Replacing the long-range repulsion in a C₁₁H₁₁ radical with one square by a short-range lower bound

The molecule is C₁₁H₁₁, with the SMILES [CH2]C(C=CC1=CC=C1)=CC=C. Its 11 carbons, numbered in that order, have one π orbital each, and the 11 bonds are 1–2–…–8, 9–10–11, 2–9 and 5–8. The Hamiltonian is H = −t Σ hᵢⱼ + U Σ nᵢ↑nᵢ↓ + Σ Vᵢⱼ(nᵢ − 1)(nⱼ − 1), where hᵢⱼ = Σσ (c†ᵢσ cⱼσ + h.c.) hops along a bond. Here t = 2.4 eV and U = 11.13 eV. The geometry is idealized as flat, with bonds of 1.4 Å, regular rings, radial bonds from the rings and 120° angles in the chains; 9–2–3–4, 3–2–9–10, 2–3–4–5, 3–4–5–8 and 2–9–10–11 are trans. The last sum has each pair of atoms once. At r Å apart, Vᵢⱼ is the Mataga–Nishimoto form U/(1 + Ur/14.4) rounded to 0.01 eV, which at the shortest distances gives 5.35 eV at 1.40 Å, 4.40 eV at 1.98 Å and 3.87 eV at 2.425 Å.

E₀ is the lowest energy of this finite Pariser–Parr–Pople model with 11 π electrons. How much of the repulsion can a short-range model keep, while staying below it as an operator?

Bounds are rounded outwards (lower ones down, upper ones up), and the uniform repulsion W is rounded down. Errors come from the printed numbers.

Up to one-body terms the repulsion is ½Σᵢⱼ Vᵢⱼnᵢnⱼ, with Vᵢᵢ = U. Some of its rows are:
atom 1: 11.13, 5.35, 3.87, 3.52, 2.62, 2.19, 1.93, 2.19, 3.87, 3.52, 2.62
atom 2: 5.35, 11.13, 5.35, 3.87, 2.88, 2.49, 2.09, 2.29, 5.35, 3.87, 2.88
atom 3: 3.87, 5.35, 11.13, 5.35, 3.87, 3.28, 2.59, 2.83, 3.87, 2.88, 2.34
atom 4: 3.52, 3.87, 5.35, 11.13, 5.35, 3.71, 3.08, 3.71, 2.88, 2.34, 1.95
atom 5: 2.62, 2.88, 3.87, 5.35, 11.13, 5.35, 4.40, 5.35, 2.34, 1.95, 1.68
atom 6: 2.19, 2.49, 3.28, 3.71, 5.35, 11.13, 5.35, 4.40, 2.16, 1.79, 1.59

Put xᵢ = nᵢ − 1, so that Σxᵢ = 0; all eigenvalues below are on such neutral vectors. If V − W is positive semidefinite on them, dropping ½x·(V − W)x can only lower the energy. This is Onsager's argument, and it leaves the repulsion W and a one-body potential. The simpler model's ground state, tried in the full H, also gives an upper bound. A uniform on-site W can be as large as V's least eigenvalue, 4.615 eV, whose charge pattern is (0.18, −0.35, 0.32, −0.39, 0.52, −0.35, 0.26, −0.30, 0.17, −0.10, 0.03). With W = 4.61 eV, the dropped term's mean in H's numerical ground state is spread over V's eigenvectors as follows.

eigenvalue v | ⟨x²⟩ along it | ½(v − 4.61)⟨x²⟩
4.615 | 0.4737 | 0.001
4.780 | 0.4604 | 0.039
5.184 | 0.4401 | 0.126
5.568 | 0.3810 | 0.182
6.347 | 0.2862 | 0.249
6.710 | 0.2393 | 0.251
7.167 | 0.2536 | 0.324
8.257 | 0.1456 | 0.266
11.609 | 0.0811 | 0.284
18.545 | 0.0262 | 0.183

A small semidefinite program then chooses, for each of three ranges, a W that is positive semidefinite on neutral vectors and makes that mean nearly least, and V − W ⪰ 0 is checked exactly after rounding. The table has each entry where some W isn't 0.

atom or pair | V | W on-site | W up to one bond | W up to two bonds
1 | 11.13 | 6.52 | 7.20 | 6.81
2 | 11.13 | 3.37 | 6.27 | 6.81
3 | 11.13 | 5.31 | 5.69 | 7.04
4 | 11.13 | 4.56 | 6.17 | 6.15
5 | 11.13 | 4.12 | 5.49 | 7.79
6 | 11.13 | 4.43 | 6.79 | 7.84
7 | 11.13 | 5.19 | 7.22 | 9.00
8 | 11.13 | 4.78 | 6.18 | 8.61
9 | 11.13 | 5.89 | 5.76 | 7.52
10 | 11.13 | 3.97 | 6.19 | 7.14
11 | 11.13 | 7.16 | 7.82 | 8.43
1–2 | 5.35 | 0 | 1.08 | 1.15
2–3 | 5.35 | 0 | 0.78 | 1.53
2–9 | 5.35 | 0 | 0.88 | 1.58
3–4 | 5.35 | 0 | 0.65 | 1.02
4–5 | 5.35 | 0 | 0.86 | 1.32
5–6 | 5.35 | 0 | 0.50 | 2.14
5–8 | 5.35 | 0 | 0.32 | 2.60
6–7 | 5.35 | 0 | 1.37 | 2.81
7–8 | 5.35 | 0 | 1.14 | 3.07
9–10 | 5.35 | 0 | 0.48 | 1.66
10–11 | 5.35 | 0 | 1.48 | 2.14
1–3 | 3.87 | 0 | 0 | 0.28
1–9 | 3.87 | 0 | 0 | 0.27
2–4 | 3.87 | 0 | 0 | 0.20
2–10 | 3.87 | 0 | 0 | 0.17
3–5 | 3.87 | 0 | 0 | 0.34
3–9 | 3.87 | 0 | 0 | 0.67
4–6 | 3.71 | 0 | 0 | −0.09
4–8 | 3.71 | 0 | 0 | 0.34
5–7 | 4.40 | 0 | 0 | 1.88
6–8 | 4.40 | 0 | 0 | 1.69
9–11 | 3.87 | 0 | 0 | 0.92

Each interacting model's energy is certified by Barta's inequality in Lieb's cone of spin-reflection-positive states, in about 3.5 s. The best determinant found gives −16.894 eV, which is 1.656 eV above the last row's upper bound. Errors are measured from that bound, as shares of this correlation energy.

W | largest eigenvalue of V − W | dropped term's mean in H's state | Σ⟨nᵢ↑nᵢ↓⟩ in the simpler model | E₀ ≥ | E₀ ≤ | lower bound's error
none (Hartree) | 18.55 | 8.330 | degenerate | −30.159 | – | 701%
uniform on-site | 13.94 | 1.905 | 1.65 | −20.717 | −18.229 | 131%
on-site | 13.64 | 1.516 | 1.59 | −20.272 | −18.295 | 104%
up to one bond | 10.43 | 0.604 | 1.47 | −19.204 | −18.493 | 39%
up to two bonds | 5.78 | 0.275 | 1.43 | −18.837 | −18.539 | 17%
all of V | 0.00 | 0.000 | 1.39 | −18.551 | −18.550 | –

Cutting V off in the fluctuations x, while keeping the one-body potential, isn't safe. Taking U alone or U and the bonds' Vᵢⱼ as W leaves least eigenvalues of −6.52 and −7.77 eV in V − W, and gives energies of about −12.975 and −18.377 eV, both above E₀.